The order of levels in a quartic potential with a 1/r⁴ core in three dimensions

(a) A particle in three dimensions has H = −∇² + V with V = 2r⁴ + 1/(2r⁴) (ħ²/2m = 1). Let E(n, ℓ) be the level with n radial nodes and angular momentum ℓ ≥ 0. Place E(1, 2) among the nodeless levels E(0, ℓ).
(b) As in (a), with V = 4r⁴ + 1/(2r⁴).

Bounds are rounded outwards (lower ones down, upper ones up). Percentages come from the rounded numbers as printed.

(a) Sector ℓ = 2. Writing ψ = r²Yf(r), with Y a spherical harmonic, makes f a radial function in 7 dimensions, with ∇²f = f″ + 6f′/r and weight r⁶. The isotonic potential V₀ = 9r² + 69/(16r²) has levels eₙ = 3(4n + 17/2). Since
  r⁴(V − V₀ + 97/8) = 2r⁸ − 9r⁶ + 97r⁴/8 − 69r²/16 + 1/2 = 2(r⁴ − 9r²/4 + 1/2)² + 3r²/16 ≥ 0
min–max gives E(1, 2) ≥ 75/2 − 97/8 = 203/8.

Take φ = r e^(−7r²/4) and the orthogonal χ = (r² − 9/7)φ. Matrix elements are taken as (g, Hh) = ∫(g′h′ + Vgh). Averaging over the normalized φ², ⟨rⁿ⁺²⟩/⟨rⁿ⟩ = (n + 9)/7, so ⟨1/r⁴⟩ = 7/5, ⟨1/r²⟩ = 1, ⟨r²⟩ = 9/7, ⟨r⁴⟩ = 99/49, ⟨r⁶⟩ = 1287/343 and ⟨r⁸⟩ = 19305/2401. Then
  (φ, Hφ) = ⟨2r⁴ + 49r²/4 − 7 + 1/r² + 1/(2r⁴)⟩ = 198/49 + 63/4 − 7 + 1 + 7/10 = 14201/980
  (φ, Hχ) = ⟨2r⁶ + 271r⁴/28 − 119r²/4 + 12 − 11/(14r²) − 9/(14r⁴)⟩ = 2574/343 + 26829/1372 − 153/4 + 12 − 11/14 − 9/10 = −3007/3430
  (χ, Hχ) = ⟨2r⁸ + 199r⁶/28 − 4821r⁴/98 + 261r²/4 − 263/14 + 18/(49r²) + 81/(98r⁴)⟩ = 38610/2401 + 256113/9604 − 477279/4802 + 2349/28 − 263/14 + 18/49 + 81/70 = 34259/3430
  ‖χ‖² = ⟨r⁴ − 18r²/7 + 81/49⟩ = 99/49 − 162/49 + 81/49 = 18/49
The Ritz values solve (E − 14201/980)(E − 34259/1260) = 9042049/4321800, so E(0, 2) ≤ 183811/8820 − √((28001/4410)² + 9042049/4321800) < 14.33 and E(1, 2) ≤ 183811/8820 + √((28001/4410)² + 9042049/4321800) < 27.36.

Sector ℓ = 4, where ψ = r⁴f(r) times a harmonic and the weight is r¹⁰. Take f = φ = e^(−3r²/2), so that f′/φ = −3r. Averaging over the normalized φ², ⟨rⁿ⁺²⟩/⟨rⁿ⟩ = (n + 11)/6, so ⟨1/r⁴⟩ = 4/7, ⟨r²⟩ = 11/6 and ⟨r⁴⟩ = 143/36. Then
  kinetic = ⟨9r²⟩ = 33/2
  potential = ⟨2r⁴ + 1/(2r⁴)⟩ = 143/18 + 2/7 = 1037/126
and E(0, 4) ≤ 33/2 + 1037/126 = 1558/63 < 24.74.

Sector ℓ = 5, where ψ = r⁵f(r) times a harmonic and the weight is r¹². Here H ≥ inf U with U = V + div W − W² and div W = W′ + 12W/r. For W = 3r,
  div W = 39 and W² = 9r²
  U = 2r⁴ − 9r² + 39 + 1/(2r⁴)
  r⁴(U − 231/8) = 2r⁸ − 9r⁶ + 81r⁴/8 + 1/2 = 2r⁴(r² − 9/4)² + 1/2 ≥ 0
so E(0, 5) ≥ 231/8 > 28.87.

So E(0, 4) < E(1, 2) < E(0, 5), with 25.37 ≤ E(1, 2) ≤ 27.36, a width of 15% of its numerical height above E(0, 2). Numerically (uncertified), E(1, 2) ≈ 27.240, E(0, 2) ≈ 14.314, E(0, 4) ≈ 24.561 and E(0, 5) ≈ 30.338.

(b) Sector ℓ = 2. Writing ψ = r²Yf(r), with Y a spherical harmonic, makes f a radial function in 7 dimensions, with ∇²f = f″ + 6f′/r and weight r⁶. The isotonic potential V₀ = 625r²/36 + 6/r² has levels eₙ = (25/6)(4n + 9). Since
  r⁴(V − V₀ + 173/8) = 4r⁸ − 625r⁶/36 + 173r⁴/8 − 6r² + 1/2 = (r² − 2)²[4(r² − 11/64)² + 7/1024] + r⁶/72 ≥ 0
min–max gives E(1, 2) ≥ 325/6 − 173/8 = 781/24.

Take φ = r^(3/2) e^(−9r²/4) and the orthogonal χ = (r² − 10/9)φ. Averaging over the normalized φ², ⟨rⁿ⁺²⟩/⟨rⁿ⟩ = (n + 10)/9, so ⟨1/r⁴⟩ = 27/16, ⟨1/r²⟩ = 9/8, ⟨r²⟩ = 10/9, ⟨r⁴⟩ = 40/27, ⟨r⁶⟩ = 560/243 and ⟨r⁸⟩ = 8960/2187. Then
  (φ, Hφ) = ⟨4r⁴ + 81r²/4 − 27/2 + 9/(4r²) + 1/(2r⁴)⟩ = 160/27 + 45/2 − 27/2 + 81/32 + 27/32 = 3953/216
  (φ, Hχ) = ⟨4r⁶ + 569r⁴/36 − 45r² + 81/4 − 2/r² − 5/(9r⁴)⟩ = 2240/243 + 5690/243 − 50 + 81/4 − 9/4 − 15/16 = −1181/3888
  (χ, Hχ) = ⟨4r⁸ + 409r⁶/36 − 11593r⁴/162 + 349r²/4 − 167/6 + 5/(3r²) + 50/(81r⁴)⟩ = 35840/2187 + 57260/2187 − 231860/2187 + 1745/18 − 167/6 + 15/8 + 25/24 = 75059/8748
  ‖χ‖² = ⟨r⁴ − 20r²/9 + 100/81⟩ = 40/27 − 200/81 + 100/81 = 20/81
The Ritz values solve (E − 3953/216)(E − 75059/2160) = 1394761/3732480, so E(0, 2) ≤ 114589/4320 − √((11843/1440)² + 1394761/3732480) < 18.28 and E(1, 2) ≤ 114589/4320 + √((11843/1440)² + 1394761/3732480) < 34.78.

Sector ℓ = 4, where ψ = r⁴f(r) times a harmonic and the weight is r¹⁰. Take f = φ = r² e^(−5r²/2), so that f′/φ = 2/r − 5r. Averaging over the normalized φ², ⟨rⁿ⁺²⟩/⟨rⁿ⟩ = (n + 15)/10, so ⟨1/r⁴⟩ = 100/143, ⟨1/r²⟩ = 10/13, ⟨r²⟩ = 3/2 and ⟨r⁴⟩ = 51/20. Then
  kinetic = ⟨25r² − 20 + 4/r²⟩ = 75/2 − 20 + 40/13 = 535/26
  potential = ⟨4r⁴ + 1/(2r⁴)⟩ = 51/5 + 50/143 = 7543/715
and E(0, 4) ≤ 535/26 + 7543/715 = 44511/1430 < 31.13.

Sector ℓ = 5, where ψ = r⁵f(r) times a harmonic and the weight is r¹². Here H ≥ inf U with U = V + div W − W² and div W = W′ + 12W/r. For W = 4r,
  div W = 52 and W² = 16r²
  U = 4r⁴ − 16r² + 52 + 1/(2r⁴)
  r⁴(U − 36) = 4r⁸ − 16r⁶ + 16r⁴ + 1/2 = 4r⁴(r² − 2)² + 1/2 ≥ 0
so E(0, 5) ≥ 36.

So E(0, 4) < E(1, 2) < E(0, 5), with 32.54 ≤ E(1, 2) ≤ 34.78, a width of 14% of its numerical height above E(0, 2). Numerically (uncertified), E(1, 2) ≈ 34.639, E(0, 2) ≈ 18.219, E(0, 4) ≈ 31.023 and E(0, 5) ≈ 38.280.